Excited levels of the Haken exciton potential, bounded by tangent power laws

In the continuum in three dimensions, H = −½∇² + V(r) in atomic units, with V(r) = −(1 + 0.25(e^(−0.5r) + e^(−r)))/r. A level (n,ℓ) has n radial nodes and angular momentum ℓ. Bound (0,5), (1,4), (3,1), (1,5), (3,4), (6,0) and (8,1), with errors relative to each level's binding energy.

Bounds are rounded outwards (lower ones down, upper ones up). Errors and gaps come from the printed numbers.

Here V′ = 1/r² + 0.125(2 + r)e^(−0.5r)/r² + 0.25(1 + r)e^(−r)/r² is positive, and V″ = −2/r³ − 0.0625(8 + 4r + r²)e^(−0.5r)/r³ − 0.25(2 + 2r + r²)e^(−r)/r³. If V is a convex function of h(r), each tangent c + a h lies below V and bounds every level from below, by min–max. Concavity gives upper bounds. Any contact radius t is valid. The tables round the best t, and give the tangent's a and c, the level in the potential a h, and the bound that results. Errors are measured from the middle of the node count's intervals, in the last table.

For h = −1/r, rV″ + 2V′ = −0.0625(e^(−0.5r) + 4e^(−r)) is negative, so V is concave in h. Then a = 1 + 0.125(2 + t)e^(−0.5t) + 0.25(1 + t)e^(−t) and c = 0.125(e^(−0.5t) + 2e^(−t)). The Coulomb levels give E ≤ c − 0.5a²/N², with N = n + ℓ + 1. This is best where t³V′ = t + 0.125t(2 + t)e^(−0.5t) + 0.25t(1 + t)e^(−t) equals N².
level | N | t | a | c | level of a h | upper | error
(0,5) | 6 | 36 | 1.00000007 | 0.000000002 | −0.013888891 | −0.01388888 | 0.00090%
(1,4) | 6 | 36 | 1.000000 | 2×10⁻⁹ | −0.01388889 | −0.0138888 | 0.021%
(3,1) | 5 | 25 | 1.000013 | 5×10⁻⁷ | −0.020001 | −0.0200 | 4.8%
(1,5) | 7 | 49 | 1.0000000 | 3×10⁻¹² | −0.010204082 | −0.01020408 | 0.0013%
(3,4) | 8 | 64 | 1.00000 | 2×10⁻¹⁵ | −0.00781250 | −0.0078124 | 0.022%
(6,0) | 7 | 49 | 1.0000 | 3×10⁻¹² | −0.010204 | −0.01020 | 6.0%
(8,1) | 10 | 100 | 1.000 | 2×10⁻²³ | −0.005000 | −0.00499 | 2.6%

For h = −1/r^(3/2), rV″ + 5V′/2 = 0.5/r² − 0.0625(1 + r)(r − 2)e^(−0.5r)/r² − 0.125(1 + 2r)(r − 1)e^(−r)/r² is positive, so V is convex in h. Then a = 2√t/3 + √t (2 + t)e^(−0.5t)/12 + √t (1 + t)e^(−t)/6 and c = −1/(3t) + (t − 1)e^(−0.5t)/(12t) + (2t − 1)e^(−t)/(12t). By scaling, E ≥ c + 0.5ε(2a)⁴, where ε is a node-count bound for −∇² − 1/r^(3/2).
level | ε | t | a | c | level of a h | lower | error
(0,5) | −0.0000026274 | 34 | 3.8873 | −0.009804 | −0.004800 | −0.01461 | 5.2%
(1,4) | −0.0000036803 | 31 | 3.712 | −0.01075 | −0.00559 | −0.0164 | 18%
(3,1) | −0.00003862 | 14 | 2.499 | −0.02374 | −0.01205 | −0.0358 | 70%
(1,5) | −0.0000013525 | 43 | 4.3716 | −0.007752 | −0.003952 | −0.0118 | 16%
(3,4) | −0.0000010267 | 47 | 4.5704 | −0.007092 | −0.003584 | −0.01068 | 37%
(6,0) | −0.00001383 | 19.7 | 2.9594 | −0.01692 | −0.00849 | −0.0255 | 135%
(8,1) | −0.0000011117 | 46 | 4.5216 | −0.007246 | −0.003717 | −0.01097 | 114%

From below, V ≥ −1.5/r gives E ≥ −1.125/N²: −0.0313 for (0,5), −0.0313 for (1,4), −0.0450 for (3,1), −0.0230 for (1,5), −0.01758 for (3,4), −0.0230 for (6,0) and −0.01125 for (8,1).

A validated node count gives the true levels. They are shown with the gap between the best bounds above and the uncertified mean radius:
level | E between | envelope gap | ⟨r⟩
(0,5) | −0.01388901 and −0.01388900 | 5.2% | 39.0
(1,4) | −0.01389169 and −0.01389168 | 18% | 44.0
(3,1) | −0.02101 and −0.02100 | 75% | 34.7
(1,5) | −0.01020422 and −0.01020421 | 16% | 58.5
(3,4) | −0.00781412 and −0.00781411 | 37% | 86.0
(6,0) | −0.010857 and −0.010856 | 118% | 69.1
(8,1) | −0.005122 and −0.005121 | 117% | 145

Of the six steps between these levels in order of energy, the envelopes prove (3,1) < (1,4). Concavity in −1/r itself (Baumgartner–Grosse–Martin) puts (1,4) below (0,5), in fact by 2.7×10⁻⁶.